Mean-field theory and entanglement in the XXZ model on an open chain of four sites

Each site has a spin ½ with Pauli matrices X, Y, Z, and a string is a product of these. Is the lowest energy of a product of single-site states also a lower bound on the lowest eigenvalue E₀?
  (a) H = 3X₁X₂ + 3Y₁Y₂ + 3X₂X₃ + 3Y₂Y₃ + 3X₃X₄ + 3Y₃Y₄ + Z₁Z₂ + 2Z₂Z₃ + Z₃Z₄
  (b) H = 3X₁X₂ + 3Y₁Y₂ + 3X₂X₃ + 3Y₂Y₃ + 3X₃X₄ + 3Y₃Y₄ + 2Z₁Z₂ + 2Z₂Z₃ − Z₃Z₄

Bounds are rounded outwards (lower ones down, upper ones up). Percentages come from the rounded numbers as printed.

(a) Such a product, with Bloch vectors (xᵢ, yᵢ, zᵢ), has the energy E = 3x₁x₂ + 3y₁y₂ + 3x₂x₃ + 3y₂y₃ + 3x₃x₄ + 3y₃y₄ + z₁z₂ + 2z₂z₃ + z₃z₄. Each vector has length at most 1, so with one Lagrange multiplier for each site,
  L = 3(x₁² + y₁² + z₁²) + 6(x₂² + y₂² + z₂²) + 6(x₃² + y₃² + z₃²) + 3(x₄² + y₄² + z₄²) ≤ 18,
and completing the squares gives
  2E + L = 3(x₁ + x₂)² + 3(x₂ + x₃)² + 3(x₃ + x₄)² + 3(y₁ + y₂)² + 3(y₂ + y₃)² + 3(y₃ + y₄)² + (1/3)(3z₁ + z₂)² + (1/3)(z₃ + 3z₄)² + (1/51)(17z₂ + 6z₃)² + (253/51)z₃².
So every product of single-site states, and every mixture of them, has E ≥ −9.

Now allow entanglement, and start from the state with X₁X₂ = Y₁Y₂ = X₃X₄ = Y₃Y₄ = −1. With c = cos θ and s = sin θ, U = exp(iθG/2) has U†PU = cP + i·sPG if P anticommutes with G. Apply U in turn for
  G = Y₁Z₂X₃, c₁ = 12/13, s₁ = 5/13
  G = Y₂Z₃X₄, c₂ = 15/17, s₂ = −8/17
  G = Z₂X₃Y₄, c₃ = 40/41, s₃ = −9/41
Only products of the fixed strings have nonzero means in the starting state, so ⟨X₁X₂⟩ = ⟨X₃X₄⟩ = −c₂c₃ = −600/697, ⟨Y₁Y₂⟩ = ⟨Y₃Y₄⟩ = −c₁c₃ + s₁s₂s₃ = −600/697, ⟨X₂X₃⟩ = −s₁c₃ − c₁s₂s₃ = −8/17, ⟨Y₂Y₃⟩ = s₂ = −8/17, ⟨Z₁Z₂⟩ = ⟨Z₃Z₄⟩ = −c₁c₂ = −180/221, ⟨Z₂Z₃⟩ = s₁s₂c₃ + c₁s₃ = −3436/9061. This gives ⟨H⟩ = 3·(−600/697) + 3·(−600/697) + 3·(−8/17) + 3·(−8/17) + 3·(−600/697) + 3·(−600/697) − 180/221 + 2·(−3436/9061) − 180/221 ≤ −15.5408. That is 73% deeper than the bound on products. So mean-field theory gives no lower bound, and every ground state is entangled.

On any set of mutually anticommuting strings P, Σ⟨P⟩² ≤ 1, because the operator Σ⟨P⟩P has the mean Σ⟨P⟩² and squares to that same number. These inequalities can be added with weights. The weighted sets
  3 × {Y₁Y₂, X₂X₃}
  1 × {X₂X₃, Z₁Z₂}
  2 × {X₁X₂, Z₂Z₃}
  1 × {X₁X₂, Y₂Y₃}
  3 × {Y₂Y₃, X₃X₄}
  1 × {Y₂Y₃, Z₃Z₄}
  1 × {X₂X₃, Y₃Y₄}
  2 × {Y₃Y₄, Z₂Z₃}
add up to 3⟨X₁X₂⟩² + 3⟨Y₁Y₂⟩² + 5⟨X₂X₃⟩² + 5⟨Y₂Y₃⟩² + 3⟨X₃X₄⟩² + 3⟨Y₃Y₄⟩² + ⟨Z₁Z₂⟩² + 4⟨Z₂Z₃⟩² + ⟨Z₃Z₄⟩² ≤ 14. By Cauchy–Schwarz, with each squared coupling divided by its coefficient in that sum,
  ⟨H⟩² ≤ 14·(9/3 + 9/3 + 9/5 + 9/5 + 9/3 + 9/3 + 1 + 4/4 + 1) = 1302/5,
so all states have ⟨H⟩ ≥ −16.1370.

Hence −16.1370 ≤ E₀ ≤ −15.5408, a gap of 3.8% of the trial energy's depth below the spectrum's mean (at 0). Numerically (uncertified) E₀ ≈ −15.5647, so the lower bound has 96% of the slack.

(b) Here E = 3x₁x₂ + 3y₁y₂ + 3x₂x₃ + 3y₂y₃ + 3x₃x₄ + 3y₃y₄ + 2z₁z₂ + 2z₂z₃ − z₃z₄. With
  L = 3(x₁² + y₁² + z₁²) + 6(x₂² + y₂² + z₂²) + 6(x₃² + y₃² + z₃²) + 3(x₄² + y₄² + z₄²) ≤ 18,
we have
  2E + L = 3(x₁ + x₂)² + 3(x₂ + x₃)² + 3(x₃ + x₄)² + 3(y₁ + y₂)² + 3(y₂ + y₃)² + 3(y₃ + y₄)² + (1/3)(3z₁ + 2z₂)² + (1/3)(−z₃ + 3z₄)² + (2/21)(7z₂ + 3z₃)² + (101/21)z₃².
So every product of single-site states has E ≥ −9.

Now allow entanglement, and start from the state with X₁X₂ = Y₁Y₂ = X₃X₄ = Y₃Y₄ = −1. Apply U in turn for
  G = Y₁Z₂X₃, c₁ = 12/13, s₁ = 5/13
  G = Y₂Z₃X₄, c₂ = 15/17, s₂ = −8/17
  G = Z₂X₃Y₄, c₃ = 40/41, s₃ = −9/41
Then ⟨X₁X₂⟩ = ⟨X₃X₄⟩ = −c₂c₃ = −600/697, ⟨Y₁Y₂⟩ = ⟨Y₃Y₄⟩ = −c₁c₃ + s₁s₂s₃ = −600/697, ⟨X₂X₃⟩ = −s₁c₃ − c₁s₂s₃ = −8/17, ⟨Y₂Y₃⟩ = s₂ = −8/17, ⟨Z₁Z₂⟩ = ⟨Z₃Z₄⟩ = −c₁c₂ = −180/221, ⟨Z₂Z₃⟩ = s₁s₂c₃ + c₁s₃ = −3436/9061. This gives ⟨H⟩ = 3·(−600/697) + 3·(−600/697) + 3·(−8/17) + 3·(−8/17) + 3·(−600/697) + 3·(−600/697) + 2·(−180/221) + 2·(−3436/9061) + 180/221 ≤ −14.7264. That is 64% deeper than the bound on products, so the ground state is entangled.

The weighted sets
  6 × {Y₁Y₂, X₂X₃}
  4 × {X₂X₃, Z₁Z₂}
  3 × {X₁X₂, Z₂Z₃}
  3 × {X₁X₂, Y₂Y₃}
  6 × {Y₂Y₃, X₃X₄}
  2 × {Y₂Y₃, Z₃Z₄}
  1 × {X₂X₃, Y₃Y₄}
  5 × {Y₃Y₄, Z₂Z₃}
add up to 6⟨X₁X₂⟩² + 6⟨Y₁Y₂⟩² + 11⟨X₂X₃⟩² + 11⟨Y₂Y₃⟩² + 6⟨X₃X₄⟩² + 6⟨Y₃Y₄⟩² + 4⟨Z₁Z₂⟩² + 8⟨Z₂Z₃⟩² + 2⟨Z₃Z₄⟩² ≤ 30. By Cauchy–Schwarz,
  ⟨H⟩² ≤ 30·(9/6 + 9/6 + 9/11 + 9/11 + 9/6 + 9/6 + 4/4 + 4/8 + 1/2) = 3180/11,
so all states have ⟨H⟩ ≥ −17.0027.

Hence −17.0027 ≤ E₀ ≤ −14.7264, a gap of 15% of the trial energy's depth below the spectrum's mean (at 0). Numerically E₀ ≈ −14.7562, so the lower bound has 99% of the slack.